Gap of a valence-bond solid of spins 3/2 and 5/2

An infinite chain repeats the sites A, B, C, D, of spins 3/2, 3/2, 5/2, 5/2. H = Σhᵢ has P(3) on AB, P(3) + P(4) on BC, 4P(3) + 4P(4) + 4P(5) on CD and P(3) + P(4) on DA, where P(J) projects two neighbours on total spin J. Bound the bulk gap Δ.

All bounds are rounded outwards (lower ones down, upper ones up). The percentage width comes from the printed bounds, as does the percentage after “at least”, which is rounded down.

The ground state Ω has n = 1, 2, 3, 2 spin-½ singlets on AB, BC, CD, DA, which caps J at 2, 2, 2, 2, and is unique by the AKLT argument. With x = Sᵢ·Sᵢ₊₁:
AB: J = 0, 1, 2, 3 has x = −15/4, −11/4, −3/4, 9/4, so h = (4x + 15)(4x + 11)(4x + 3)/5760
BC, DA: J = 1, 2, 3, 4 has x = −21/4, −13/4, −1/4, 15/4, so h = −(4x + 21)(4x + 13)(x − 5)/1260
CD: J = 0, 1, 2, 3, 4, 5 has x = −35/4, −31/4, −23/4, −11/4, 5/4, 25/4, so h = (4x + 35)(4x + 31)(4x + 23)(48x² − 408x + 755)/3225600

Upper bounds. The single mode ΣuᵢSᵢᶻΩ is orthogonal to Ω. Sᵢᶻ raises a bond's total spin J by at most 1, so the bond costs K|uᵢ − uᵢ₊₁|², with K the product of the top J's probability, the mean squared matrix element and the first penalty. Correlations are ⟨SᵢᶻSⱼᶻ⟩ = (Sᵢ+1)(Sⱼ+1)/3 times −n/(n+2) for each bond between.
bond | J: probability | squared element | K | −n/(n+2)
AB | 0: 1/6, 1: 5/12, 2: 5/12 | 2 → 3: 7/20 | 7/48 | −1/3
BC | 1: 9/16, 2: 7/16 | 2 → 3: 32/45 | 14/45 | −1/2
CD | 0: 2/9, 1: 7/15, 2: 14/45 | 2 → 3: 27/20 | 42/25 | −3/5
DA | 1: 9/16, 2: 7/16 | 2 → 3: 32/45 | 14/45 | −1/2
For uᵢ = (−1)ⁱ a cell has energy 8813/900 and squared norm 5254/171, so Δ ≤ 0.319. Multiplying uᵢ by 6, 6, 1, 1 on A, B, C, D changes these to 13097/225 and 46729/171, so Δ ≤ 0.214. Optimizing a plane wave that alters Ω's matrix-product tensors on 1, 2, 3 sites (24, 98, 422 parameters, 0.6 s) gives Δ ≤ 0.210, 0.171, 0.166 at a phase per cell of 0. On 2 sites, waves with Sᶻ = 0, 1, 2 give 0.171, 0.171, 0.455.

On three sites the penalized spins of the two bonds overlap by 6j symbols. The lowest sectors of h₁ + h₂ with several states in which both bonds can be penalized:
sites | total spin | bond spins | overlaps | least nonzero level
ABC | 3/2 | 3 × 3 | [[1/5]] | 4/5
ABC | 5/2 | 3 × 3,4 | [[9/20,√7/28]] | (E − 1)(175E² − 350E + 138) = 0, E = (35 − √259)/35
ABC | 7/2 | 3 × 3,4 | [[√2/2,1/√14]] | (E − 1)(7E² − 14E + 3) = 0, E = (7 − 2√7)/7
BCD | 3/2 | 3,4 × 3 | [[9/20], [√7/28]] | (E − 1)(175E² − 875E + 552) = 0, E = 0.7405
BCD | 5/2 | 3,4 × 3,4 | [[7/10,√21/14], [√21/14,1/14]] | 1225E⁴ − 12250E³ + 36949E² − 31620E + 5760 = 0, E = 0.2486
BCD | 7/2 | 3,4 × 3,4,5 | [[7√2/24,17√42/168,√22/24], [5√462/168,3√22/56,1/√672]] | 6/7
DAB has the same least levels as ABC.
CDA has the same least levels as BCD.
Over all sectors, listed or not, the nonzero levels are at least 0.244 on ABC and DAB; 0.2485 on BCD and CDA. As H² ≥ Σ(hᵢ + hᵢ₊₁)² − Σhᵢ², and h² is at most its largest weight times h, H² ≥ γH holds with γ, set by CD, equal to 0.2485 + 0.2485 − 4, which is not positive.

Lower bounds. Let εₘ be the least nonzero level of m consecutive terms with open ends. Terms more than 1 apart commute, so their products are ≥ 0, and ‖h‖ ≤ 4. Squaring the block and adding its translates, as Knabe did, then gives Δ ≥ (mεₘ − 4)/(m − 1), which no length below makes positive. More flexibly, a semidefinite program makes Σᵢⱼhᵢhⱼ/(m − |i − j|) − γΣhᵢ/m + Y⊗1 − 1⊗Y ≥ 0 on the block, where Y acts on the excited states of m − 1 terms, within each total spin. Over all translates Y cancels and only distant products are missing, so H² ≥ γH and Δ ≥ γ.
m | largest matrix | εₘ ≥ | its total spin and sites | unknowns in Y | γ | seconds
2 | 4 | 0.2440 | 7/2, ABC | 8 | fails (≈ −0.81) | 0.05
3 | 15 | 0.2231 | 2, ABCD | 114 | 0.0164 | 0.3
4 | 68 | 0.2035 | 5/2, ABCDA | 1743 | 0.151 | 4
5 | 328 | 0.1971 | 2, ABCDAB | – | not run | 0.8

What mattered at m = 4. Each version of that inequality is limited by a worst block state (uncertified), whose products at distance 0, 1, … add up to about the best γ, in units of its energy.
version | % of its energy in the leading parts of h | products by distance | γ
Y = 0 | BC(3): 33, DA(3): 33, CD(3): 19, AB(3): 9, the rest: 6 | 1.627, −2.042, 0.284, 0.008 | none
no products beyond distance 1 | BC(3): 31, DA(3): 31, CD(3): 16, AB(3): 10, the rest: 12 | 1.537, −1.728 | none
full | BC(3): 31, DA(3): 31, AB(3): 22, CD(3): 11, the rest: 5 | 1.350, −1.378, 0.173, 0.007 | 0.151

So 0.151 ≤ Δ ≤ 0.166, a width of 9.0% of the upper bound. The bound from the best explicit u above is too high by at least 28%.